The best shape of cluster for the Kondo lattice model on the diamond lattice at n = 1

Spin-½ electrons move on an infinite three-dimensional lattice with sites A and B in each cell. Each site i also has a localized spin ½, labelled i′. Each cell's bonds, with the far end's cell offset in brackets, are A–B, B–A(1,0,0), B–A(0,1,0), B–A(0,0,1). Each site has four bonds.

  H = −Σ_bonds t T_ij + Σ_sites J_K S_i·S_i′,

with T_ij = Σ_σ (c†_iσ c_jσ + h.c.) and S_i the spin at i. Here t = 1 and J_K = 6. There is n = 1 electron per site, and e is the ground-state energy per site.

Which of these clusters of five sites gives the highest lower bound on e? Sites are named by position, so B100 is site B of cell (1,0,0).
  (a) A010 B010 A011 B100 A110
  (b) A001 B001 A010 B010 A011
  (c) A000 B000 A001 A010 A100

Bounds are rounded outwards (lower ones down, upper ones up), and a tiny safety margin can shift even round values. Gaps come from the printed numbers.

Averaging a ground state over the lattice's symmetries keeps its energy and gives equivalent terms equal means. All sites are equivalent. So if a cluster operator h has the same total coefficient, for each type of term, as one cell of H, then 2e = ⟨h⟩, which is at least the lowest level λ of h over all sectors of particle number and Sᶻ. Particle–hole symmetry makes a chemical potential unnecessary. A cluster's means refer to the lowest state of h, or to a mixture if there are several. A cell has four bonds, so with the sites numbered as listed, equal weights are:
cluster | bonds | shape | weight of a bond | of a site
(a) | 12 23 25 45 | tree | 1 | 2/5
(b) | 12 25 34 45 | path | 1 | 2/5
(c) | 12 23 24 25 | star | 1 | 2/5

Upper bounds come from trial states. Uncorrelated sites, filled at random so as to minimize just the on-site terms, have energy −4.5. A Fermi sea among frozen local spins (hardly any net spin) gives e ≤ −2.4127. Separate rods holding 5/8 of the bonds, in matrix-product states of bond dimension 120, give e ≤ −4.6403. A gap is the distance from a lower bound to −4.6403, relative to the energy −4.5 + 4.6403 = 0.1403 gained over the uncorrelated sites.

N lists the particle numbers in one optimal mixture, with uncertified probabilities.
cluster | equal weights | optimized weights | gap | N | seconds
(a) | −5.0834 | −4.8121 | 122% | 5 | 2
(b) | −5.0882 | −4.9666 | 233% | 5 | 1
(c) | −5.0734 | −4.7313 | 65% | 5 | 0.7

Cluster (c) is best either way. Reweighting helps (c) most, by 0.3421.

The weights of (b) round to
  h = −1.25(T_12 + T_34)/2 − 2.75(T_25 + T_45)/2 + 7.62(S_2·S_2′ + S_4·S_4′)/2 + 4.38 S_5·S_5′.
With 0, 1, 2, … electrons the lowest levels are about 0.00, −4.51, −7.58, −9.905, −9.920, −9.933, −9.920, −9.905, −7.58, −4.51, 0.00. The proved minimum gives e ≥ −9.9332/2 = −4.9666.

The weights of (a) round to
  h = −2.63(T_12 + T_23)/2 − 1.35 T_25 − 0.02 T_45 + 0.08(S_1·S_1′ + S_3·S_3′)/2 + 11.76 S_2·S_2′ + 0.16 S_5·S_5′.
The levels are about 0.00, −9.38, −9.54, −9.596, −9.624, −9.624, −9.624, −9.596, −9.54, −9.38, 0.00. The proved minimum gives e ≥ −9.6241/2 ≥ −4.8121.

For (c), h is the sum over rows of the coefficient times the average of the operators.
operators | equal share | mean at equal shares (uncertified) | optimized coefficient, rounded
S_i·S_i′, total 12:
  S_1·S_1′, S_3·S_3′, S_4·S_4′, S_5·S_5′ | 4/5 | −0.69 | 0.13
  S_2·S_2′ | 1/5 | −0.52 | 11.87
The terms that leave no choice add −4(T_12 + T_23 + T_24 + T_25)/4.
The levels are about 0.00, −9.33, −9.39, −9.416, −9.439, −9.462, −9.439, −9.416, −9.39, −9.33, 0.00. The proved minimum gives e ≥ −9.4625/2 ≥ −4.7313. Equal weights let ⟨S_2·S_2′⟩ exceed ⟨S_1·S_1′⟩ by 0.17, and the optimum brings both to about −0.71.

The gap 0.0910 of (c) splits among the terms of H by the difference of their uncertified means:
term | coefficient per site | mean in the bound | in the best trial state | part of the gap
T_ij | −2 | 0.2420 | 0.1416 | 0.201
S_i·S_i′ | 6 | −0.7079 | −0.7262 | −0.110

Two shapes can share H, each adding its own λ. Pairing (c) with (a) gains nothing at this precision. No other pair was tried.

Result: −4.7313 ≤ e ≤ −4.6403, a gap of 65%. The lower bound comes from cluster (c), as worked above.

With J_K set to zero, the optimized bounds become (a) −2.3095, (b) −2.6667 and (c) −2.0001, so the lead is unchanged.